An electron in an orthorhombic nanocrystal with 10 facets

In nm, the crystal is cut out by z ≤ 2, x + z ≤ 4 and y + z ≤ 3, with their images under all sign changes. Bound the lowest eigenvalue λ of the continuum −∇² with hard walls, and the confinement energy 38.1λ/m meV for an effective mass of m = 0.25 electron masses.

Bounds are rounded outwards (lower ones down, upper ones up). Gaps, percentages and energies in meV come from the printed bounds.

facet | copies | corners | area | distance from (0, 0, 0) | copies×area/distance
z = 2 | 2 | (−2, −1, 2), (2, −1, 2), (2, 1, 2), (−2, 1, 2) | 8 | 2 | 8
x + z = 4 | 4 | (4, −3, 0), (4, 3, 0), (2, 1, 2), (2, −1, 2) | 8√2 | 2√2 | 16
y + z = 3 | 4 | (−4, 3, 0), (−2, 1, 2), (2, 1, 2), (4, 3, 0) | 12√2 | 3√2/2 | 32

The volume is 32/3 + 128/3 + 48 = 304/3, and a ball of that volume has a lower level (Faber–Krahn), so λ ≥ 1.179. A trial state that is constant on scaled copies of the surface gives λ ≤ π²Σ(area/distance)/(3×volume) ≈ π²×56.000/(3×101.33), at most 1.819.

The section at height z or −z has the area S = 48 − 28z + 4z² for 0 ≤ z ≤ 2. By Faber–Krahn in the plane it costs at least V = (2.4048255…)²π/S, so the lowest level of −f″ + Vf is a lower bound. With each slab's least V, integrate −f″ + Vf = 1.18f downwards from f(2) = 0:

down to z | largest S | V ≥ | −f′/f
1.9 | 9.240 | 1.96 | 10.0
1.8 | 10.56 | 1.72 | 5.04
1.7 | 11.96 | 1.51 | 3.37
1.6 | 13.44 | 1.35 | 2.54
1.5 | 15.00 | 1.21 | 2.03
1.4 | 16.64 | 1.09 | 1.68
1.3 | 18.36 | 0.989 | 1.42
1.2 | 20.16 | 0.901 | 1.22
1.1 | 22.04 | 0.824 | 1.05
1 | 24.00 | 0.757 | 0.915
0.9 | 26.04 | 0.697 | 0.794
0.8 | 28.16 | 0.645 | 0.686
0.7 | 30.36 | 0.598 | 0.587
0.6 | 32.64 | 0.556 | 0.495
0.5 | 35.00 | 0.519 | 0.409
0.4 | 37.44 | 0.485 | 0.326
0.3 | 39.96 | 0.454 | 0.245
0.2 | 42.56 | 0.426 | 0.165
0.1 | 45.24 | 0.401 | 0.086
0 | 48.00 | 0.378 | 0.0055

With no node and f still growing at the middle, λ ≥ 1.18. Among states even under x → −x, y → −y and z → −z, Liu's Crouzeix–Raviart bound (9829 faces) puts the first two levels above 1.37 and 2.97. Given the second, Lehmann–Goerisch turns each Ritz upper bound into a lower one, here with polynomials on 60 tetrahedra:

degree | functions | lower | upper | gap/upper | time
2 | 86 | 1.434 | 1.480 | 3.1% | 20 ms
3 | 282 | 1.4550 | 1.4567 | 0.12% | 40 ms
4 | 660 | 1.45573 | 1.45602 | 0.020% | 90 ms
6 | 2202 | 1.455874 | 1.455914 | 0.0027% | 0.5 s

With 1.455874 ≤ λ ≤ 1.455914, the energy is 221.875 to 221.882 meV, of which Faber–Krahn proves 81% and the slices 81%. The lowest level that is odd under x → −x lies in [2.20158, 2.20201], by the same method, so it is 113.63 to 113.72 meV higher. The lowest level that is odd under y → −y lies in [2.99206, 2.99267], by the same method, so it is 234.10 to 234.21 meV higher. The lowest level that is odd under z → −z lies in [3.6385, 3.6413], by the same method, so it is 332.62 to 333.06 meV higher.